The spectral gap from a supersymmetric partner

(a) On the line let W = −3e^(−2x) − (1/4)e^(−x) + 4 and H₋ = −d²/dx² + W² − W′. Its gap Δ is the slowest relaxation rate of the diffusion dX = −2W(X)dt + √2·dB. Bound Δ.
(b) As in (a), with W = −3e^(−2x) − 3e^(−x) + 4.

Bounds are rounded outwards (lower ones down, upper ones up). Percentages come from the rounded numbers as printed.

(a) With Q = d/dx + W, H₋ = Q†Q annihilates the normalizable exp(−∫W). QQ† has the same spectrum without that zero, so Δ is the lowest level of H = QQ† = −d²/dx² + V, with V = W² + W′. Put y = e^(−x) > 0, so that y′ = −y and V = 9y⁴ + 3y³/2 − 287y²/16 − 7y/4 + 16.

The Bakry–Émery bound Δ ≥ inf 2W′ says nothing, as 2W′ = 12y² + y/2 gets down to 0.

For real w(x), integrating ‖ψ′ + wψ‖² by parts gives H = A†A + U, with A = d/dx + w and U = V + w′ − w². As A†A ≥ 0, Δ ≥ inf U, and a number lies under U if the difference can be written with no negative term.

With w = ay², U = (9 − a²)y⁴ + 3y³/2 − (2a + 287/16)y² − 7y/4 + 16, and inf U is largest near a = −1.08. For w = −y²,
  w′ = 2y² and w² = y⁴
  U = 8y⁴ + 3y³/2 − 255y²/16 − 7y/4 + 16
  U − 15/2 = 8y⁴ + 3y³/2 − 255y²/16 − 7y/4 + 17/2 = (y − 1)²(8y² + 35y/2 + 89/20) + (529/80)(y − 18/23)² ≥ 0
so Δ ≥ 15/2 = 7.5.

With w = by² + a, U = (9 − b²)y⁴ + 3y³/2 − (2ab + 2b + 287/16)y² − 7y/4 + 16 − a², and inf U is largest near a = 1.88 and b = −3.00. For w = 11/6 − 3y²,
  w′ = 6y² and w² = 9y⁴ − 11y² + 121/36
  U = 3y³/2 − 15y²/16 − 7y/4 + 455/36
  U − 91/8 = 3y³/2 − 15y²/16 − 7y/4 + 91/72 = (y − 5/6)²(3y/2 + 61/52) + (81/208)(y − 29/27)² ≥ 0
so Δ ≥ 91/8 > 11.37.

No orthogonality is needed for an upper bound on the partner. Take ψ = φ = y^(9/2) e^(−6y), so that ψ′/φ = 6y − 9/2. Averaging over the normalized φ², ⟨yⁿ⁺¹⟩/⟨yⁿ⟩ = (n + 9)/12, so ⟨y⟩ = 3/4, ⟨y²⟩ = 5/8, ⟨y³⟩ = 55/96 and ⟨y⁴⟩ = 55/96. Then
  kinetic = ⟨36y² − 54y + 81/4⟩ = 45/2 − 81/2 + 81/4 = 9/4
  potential = ⟨9y⁴ + 3y³/2 − 287y²/16 − 7y/4 + 16⟩ = 165/32 + 55/64 − 1435/128 − 21/16 + 16 = 1215/128
and Δ ≤ 9/4 + 1215/128 = 1503/128 < 11.75.

So 11.37 ≤ Δ ≤ 11.75, a gap of 3.3% of Δ itself. Numerically (uncertified) Δ ≈ 11.632. On the same scale the lower bounds 7.50 and 11.37 miss it by 36% and 2.3%, and the upper by 1.0%.

(b) Put y = e^(−x) > 0, so that y′ = −y and V = 9y⁴ + 18y³ − 9y² − 21y + 16.

The Bakry–Émery bound Δ ≥ inf 2W′ says nothing, as 2W′ = 12y² + 6y gets down to 0.

With w = ay², U = (9 − a²)y⁴ + 18y³ − (2a + 9)y² − 21y + 16, and inf U is largest near a = −2.37. For w = −3y²,
  w′ = 6y² and w² = 9y⁴
  U = 18y³ − 3y² − 21y + 16
  U − 47/8 = 18y³ − 3y² − 21y + 81/8 = (y − 2/3)²(18y + 19) + 2(y − 11/12)² ≥ 0
so Δ ≥ 47/8 > 5.87.

With w = by + a, U = 9y⁴ + 18y³ − (b² + 9)y² − (2ab + b + 21)y + 16 − a², and inf U is largest near a = 2.80 and b = −5.08. For w = 11/4 − 5y,
  w′ = 5y and w² = 25y² − 55y/2 + 121/16
  U = 9y⁴ + 18y³ − 34y² + 23y/2 + 135/16
  U − 8 = 9y⁴ + 18y³ − 34y² + 23y/2 + 7/16 = y(y − 2/3)²(9y + 30) + 2(y − 11/24)² + 5/288 ≥ 0
so Δ ≥ 8.

Take ψ = φ = y^(7/2) e^(−7y), so that ψ′/φ = 7y − 7/2. Averaging over the normalized φ², ⟨yⁿ⁺¹⟩/⟨yⁿ⟩ = (n + 7)/14, so ⟨y⟩ = 1/2, ⟨y²⟩ = 2/7, ⟨y³⟩ = 9/49 and ⟨y⁴⟩ = 45/343. Then
  kinetic = ⟨49y² − 49y + 49/4⟩ = 14 − 49/2 + 49/4 = 7/4
  potential = ⟨9y⁴ + 18y³ − 9y² − 21y + 16⟩ = 405/343 + 162/49 − 18/7 − 21/2 + 16 = 5087/686
and Δ ≤ 7/4 + 5087/686 = 12575/1372 < 9.17.

So 8.00 ≤ Δ ≤ 9.17, a gap of 13% of Δ itself. Numerically (uncertified) Δ ≈ 9.120. On the same scale the lower bounds 5.87 and 8.00 miss it by 36% and 12%, and the upper by 0.55%.